Closed-walk bounds for the Γ-matrix Kitaev model on the ruby lattice with centred triangles, K = (1, 1, 1)

Spins 3/2, each with five anticommuting Hermitian matrices Γ that square to 1, sit on the infinite ruby lattice with centred triangles. Its 2D cell has eight sites (A1 to A6, B1, B2), and A6(0,1) is A6 shifted by (0,1) cells. Each cell's 18 bonds form three symmetry classes:
class 1, K₁ = 1: A1–A2, A1–A5, A2–A5, A3–A4, A3–A6, A4–A6 (making triangles)
class 2, K₂ = 1: A1–A3, A1–A6(0,1), A2–A3(1,0), A2–A4(0,1), A4–A5, A5–A6(1,0) (making hexagons)
class 3, K₃ = 1: A1–B2, A2–B2, A3–B1, A4–B1, A5–B2, A6–B1 (spokes, making three-arm stars)
A site uses a different Γ for each of its bonds in H = Σ K ΓᵢΓⱼ. Bound the ground-state energy per site, e, without assuming a flux sector.

Bounds are rounded outwards (lower ones down, upper ones up), and any percentage after “over” down. Gaps come from the printed bounds.

Kitaev's mapping turns H into free Majorana fermions with conserved bond signs uᵢⱼ = −uⱼᵢ = ±1. For the best signs, e = −⟨|ε|⟩/2, averaged over the eigenvalues ε of Mᵢⱼ = iKuᵢⱼ. Row sums show |ε| ≤ 5. The moments μₙ = ⟨εⁿ⟩ count closed walks, and odd loops cancel against their reverses. Let w₁, w₂, w₃, w₄, w₅, w₆, w₇ be the mean product of iu around these loops, from −1 (π flux) to 1:
w₁: A1–A2–A5–B2, six squares a cell
w₂: A1–A3–A4–A5, three squares a cell
w₃: A1–A2–B2–A5–A4–A3, twelve hexagons a cell
w₄: A1–A2–A5–A4–B1–A3, six hexagons a cell
w₅: A1–A2–A5–A4–A6–A3, three hexagons a cell
w₆: A1–A3–B1–A4–A5–B2, three hexagons a cell
w₇: A1–A3–A2(−1,0)–A4(−1,1)–A5(−1,1)–A6(0,1), one hexagon a cell
With ΣK² = 5 at A1 and 3 at B1,
  μ₂ = 9/2
  μ₄ = 75/2 + 6w₁ + 3w₂
  μ₆ = 741/2 + 108w₁ + 72w₂ + 18w₃ + 9w₄ + (9/2)w₅ + (9/2)w₆ + (3/2)w₇
  μ₈ = 7965/2 + 1596w₁ + 1272w₂ + 504w₃ + 240w₄ + 132w₅ + 108w₆ + 48w₇ + 144v
where −1 ≤ v ≤ 1 averages the 60 further loops a cell that 8 steps can trace.

Cauchy–Schwarz gives e ≥ −√μ₂/2 ≥ −1.0607. An even polynomial that touches t = |ε| from above at 2 and 3 uses more:
  1116 + 583t² − 32t⁴ + t⁶ − 1500t = (t − 2)²(t − 3)²(31 + 10t + t²) ≥ 0.
Averaging gives 1500⟨|ε|⟩ ≤ 2910 − 84w₁ − 24w₂ + 18w₃ + 9w₄ + (9/2)w₅ + (9/2)w₆ + (3/2)w₇, which is at most 6111/2, at w₁ = −1, w₂ = −1, w₃ = 1, w₄ = 1, w₅ = 1, w₆ = 1 and w₇ = 1. So e ≥ −2037/2000 = −1.0185.

For a trial sector, take u = 1 along each bond as listed, but −1 on A2–A3(1,0), A2–B2 and A4–B1, repeated in every cell. Then w₁ = −1, w₂ = −1, w₃ = 1, w₄ = −1, w₅ = 1, w₆ = 1 and w₇ = 1, and this sector has μ₄ = 57/2 and μ₆ = 210. Hölder's inequality gives e ≤ −√(μ₂³/μ₄)/2 ≤ −0.8940, and polynomials under |ε| of degree 8, 12 and 60 give −0.9715, −0.9916 and −0.9984. An uncertified band sum is −0.9984.

Any even polynomial above |ε| on [0, 5] bounds e from below once every loop is given its worst flux. A linear program picks one of each degree, and Sturm's theorem checks it. The last two columns describe the uncertified optimum, and like the gap they use the loop relations.
degree | loop types | e ≥ | with loop relations | relative gap to −0.9984 | touches at t | w₁, w₂, w₃, w₄
2 | 0 | −1.0607 | −1.0607 | 6.2% | 2.1 | –
4 | 2 | −1.0408 | −1.0408 | 4.2% | 2.0, 5.0 | −1, −1
6 | 7 | −1.0161 | −1.0050 | 0.66% | 1.4, 2.8 | −1, −1, 1, 1
8 | 15 | −1.0161 | −1.0037 | 0.53% | 1.4, 2.8, 5.0 | −1, −1, 1, 1
10 | 59 | −1.0161 | −0.9994 | 0.10% | 1.2, 2.2, 3.0 | −1.00, −1.00, 1.00, −1.00
12 | 292 | −1.0161 | −0.9992 | 0.080% | 1.2, 2.2, 3.0, 5.0 | −1, −1, 1, −1
Loops of types 1 and 4 merge into one of type 5, whose sign is their product. That relation requires −w₁ + w₄ + w₅ ≤ 1. Without the relations, the optimum at degree 6 has w₁ = −1, w₄ = 1 and w₅ = 1, which makes the left side 3.

The best lower bound is the table's entry for degree 12 with loop relations, from a separate polynomial that isn't printed. So −0.9992 ≤ e ≤ −0.9984. At degree 12 with the loop relations, w₁ ≥ −0.97 would force e ≥ −0.9981, so over 98% of those squares have π flux; and w₂ ≥ −0.94 would force e ≥ −0.9981, so over 97% of those squares have π flux; and w₃ ≤ 0.94 would force e ≥ −0.9981, so over 97% of those hexagons have zero flux. Only w₁, w₂ and w₃ were tested in this way.